Power iteration with two-sided bounds for hard-core bosons on an open ladder of three rungs

The bonds ⟨ij⟩ are 1–2, 1–3, 2–4, 3–4, 3–5, 4–6, 5–6. N bosons, at most one to a site, have H = Σ [V nᵢnⱼ − t(bᵢ†bⱼ + bⱼ†bᵢ)]. Enclose the lowest eigenvalue E₀ for
  (a) N = 4; t = 3 on 3–4 and 1 elsewhere; V = 1 on 1–2, 3–4, 5–6 and −1 elsewhere
  (b) N = 4; t = 2; V = 3
  (c) N = 4; t = 2 on 1–2, 3–4, 5–6 and 1 elsewhere; V = −4 on 1–2, 3–4, 5–6 and −1 elsewhere
  (d) N = 4; t = 2; V = 1

Bounds are rounded outwards (lower ones down, upper ones up). Percentages come from the rounded numbers as printed.

(a) No off-diagonal element is positive, so by Perron–Frobenius some ground state is nonnegative and has every symmetry. Up to the site permutations (1 5)(2 6) and (1 2)(3 4)(5 6), the amplitudes (with their weights) are ψ₁ on 111100 (2), ψ₂ on 111010 (4), ψ₃ on 111001 (4), ψ₄ on 110011 (1), ψ₅ on 101110 (2), ψ₆ on 101101 (2). The weight w counts the configurations that share an amplitude. H is symmetric for the squared norm Σ wψ², and ⟨H⟩ = Σ wψ(Hψ)/Σ wψ². On the amplitudes, H acts as
  (Hψ)₁ = −2ψ₃
  (Hψ)₂ = −ψ₂ − 4ψ₃ − ψ₅
  (Hψ)₃ = −ψ₁ − 4ψ₂ − ψ₄ − ψ₆
  (Hψ)₄ = −4ψ₃ + 2ψ₄
  (Hψ)₅ = −2ψ₂ − ψ₅ − 2ψ₆
  (Hψ)₆ = −2ψ₃ − 2ψ₅ − ψ₆

For any positive ψ, E₀ lies between the least and the greatest ratio Hψ/ψ (Collatz–Wielandt), taken entry by entry. A well-chosen constant minus H amplifies the ground state. Apply 3 − H repeatedly, removing common factors. Each row gives valid bounds, rounded outwards, with the first entry that sets each, and the best are kept:
ψ | Hψ | least ratio | greatest ratio
(1, 1, 1, 1, 1, 1) | (−2, −6, −7, −2, −5, −5) | −7.0000 (ψ₃) | −2.0000 (ψ₁)
(5, 9, 10, 5, 8, 8) | (−20, −57, −54, −30, −42, −44) | −6.3334 (ψ₂) | −4.0000 (ψ₁)
(35, 84, 84, 45, 66, 68) | (−168, −486, −484, −246, −370, −368) | −5.7858 (ψ₂) | −4.8000 (ψ₁)
(273, 738, 736, 381, 568, 572) | (−1472, −4250, −4178, −2182, −3188, −3180) | −5.7589 (ψ₂) | −5.3919 (ψ₁)
The last ψ has ⟨H⟩ = −33740574/5939195 ≤ −5.6810.

Hence −5.7589 ≤ E₀ ≤ −5.6810, a gap of 1.7% of the trial energy's depth below the best unsymmetrized configuration (at −1). Numerically (uncertified) E₀ ≈ −5.6824, so the lower bound has 98% of the slack.

(b) Now
  (Hψ)₁ = 12ψ₁ − 4ψ₃
  (Hψ)₂ = 9ψ₂ − 4ψ₃ − 2ψ₅
  (Hψ)₃ = −2ψ₁ − 4ψ₂ + 6ψ₃ − 2ψ₄ − 2ψ₆
  (Hψ)₄ = −8ψ₃ + 6ψ₄
  (Hψ)₅ = −4ψ₂ + 9ψ₅ − 4ψ₆
  (Hψ)₆ = −4ψ₃ − 4ψ₅ + 9ψ₆

Apply 12 − H repeatedly:
ψ | Hψ | least ratio | greatest ratio
(1, 1, 1, 1, 1, 1) | (8, 3, −4, −2, 1, 1) | −4.0000 (ψ₃) | 8.0000 (ψ₁)
(4, 9, 16, 14, 11, 11) | (−16, −5, 2, −44, 19, −9) | −4.0000 (ψ₁) | 1.7273 (ψ₅)
(64, 113, 190, 212, 113, 141) | (8, 31, −146, −248, 1, 57) | −1.1699 (ψ₄) | 0.4043 (ψ₆)
The last ψ has ⟨H⟩ = −132200/313912 ≤ −0.4211.

Hence −1.1699 ≤ E₀ ≤ −0.4211, a gap of 12% of the trial energy's depth below the best unsymmetrized configuration (at 6). Numerically E₀ ≈ −0.4710, so the lower bound has 93% of the slack.

(c) Now
  (Hψ)₁ = −10ψ₁ − 2ψ₃
  (Hψ)₂ = −6ψ₂ − 4ψ₃ − ψ₅
  (Hψ)₃ = −ψ₁ − 4ψ₂ − 5ψ₃ − ψ₄ − ψ₆
  (Hψ)₄ = −4ψ₃ − 8ψ₄
  (Hψ)₅ = −2ψ₂ − 6ψ₅ − 4ψ₆
  (Hψ)₆ = −2ψ₃ − 4ψ₅ − 6ψ₆

Apply −4 − H repeatedly:
ψ | Hψ | least ratio | greatest ratio
(1, 1, 1, 1, 1, 1) | (−12, −11, −12, −12, −12, −12) | −12.0000 (ψ₁) | −11.0000 (ψ₂)
(8, 7, 8, 8, 8, 8) | (−96, −82, −92, −96, −94, −96) | −12.0000 (ψ₁) | −11.5000 (ψ₃)
(32, 27, 30, 32, 31, 32) | (−380, −313, −354, −376, −368, −376) | −11.8750 (ψ₁) | −11.5925 (ψ₂)
(252, 205, 234, 248, 244, 248) | (−2988, −2410, −2738, −2920, −2866, −2932) | −11.8572 (ψ₁) | −11.7008 (ψ₃)
(990, 795, 901, 964, 945, 970) | (−11702, −9319, −10609, −11316, −11140, −11402) | −11.8203 (ψ₁) | −11.7220 (ψ₂)
The last ψ has ⟨H⟩ = −145122320/12332650 ≤ −11.7673.

Hence −11.8203 ≤ E₀ ≤ −11.7673, a gap of 3.0% of the trial energy's depth below the best unsymmetrized configuration (at −10). Numerically E₀ ≈ −11.7677, so the lower bound has over 99% of the slack.

(d) Now
  (Hψ)₁ = 4ψ₁ − 4ψ₃
  (Hψ)₂ = 3ψ₂ − 4ψ₃ − 2ψ₅
  (Hψ)₃ = −2ψ₁ − 4ψ₂ + 2ψ₃ − 2ψ₄ − 2ψ₆
  (Hψ)₄ = −8ψ₃ + 2ψ₄
  (Hψ)₅ = −4ψ₂ + 3ψ₅ − 4ψ₆
  (Hψ)₆ = −4ψ₃ − 4ψ₅ + 3ψ₆

Apply 6 − H repeatedly:
ψ | Hψ | least ratio | greatest ratio
(1, 1, 1, 1, 1, 1) | (0, −3, −8, −6, −5, −5) | −8.0000 (ψ₃) | 0.0000 (ψ₁)
(6, 9, 14, 12, 11, 11) | (−32, −51, −66, −88, −47, −67) | −7.3334 (ψ₄) | −4.2727 (ψ₅)
(68, 105, 150, 160, 113, 133) | (−328, −511, −842, −880, −613, −653) | −5.6134 (ψ₃) | −4.8235 (ψ₁)
The last ψ has ⟨H⟩ = (−44608 − 214620 − 505200 − 140800 − 138538 − 173698)/(9248 + 44100 + 90000 + 25600 + 25538 + 35378) ≤ −5.2964.

Hence −5.6134 ≤ E₀ ≤ −5.2964, a gap of 4.3% of the trial energy's depth below the best unsymmetrized configuration (at 2). Numerically E₀ ≈ −5.3074, so the lower bound has 97% of the slack.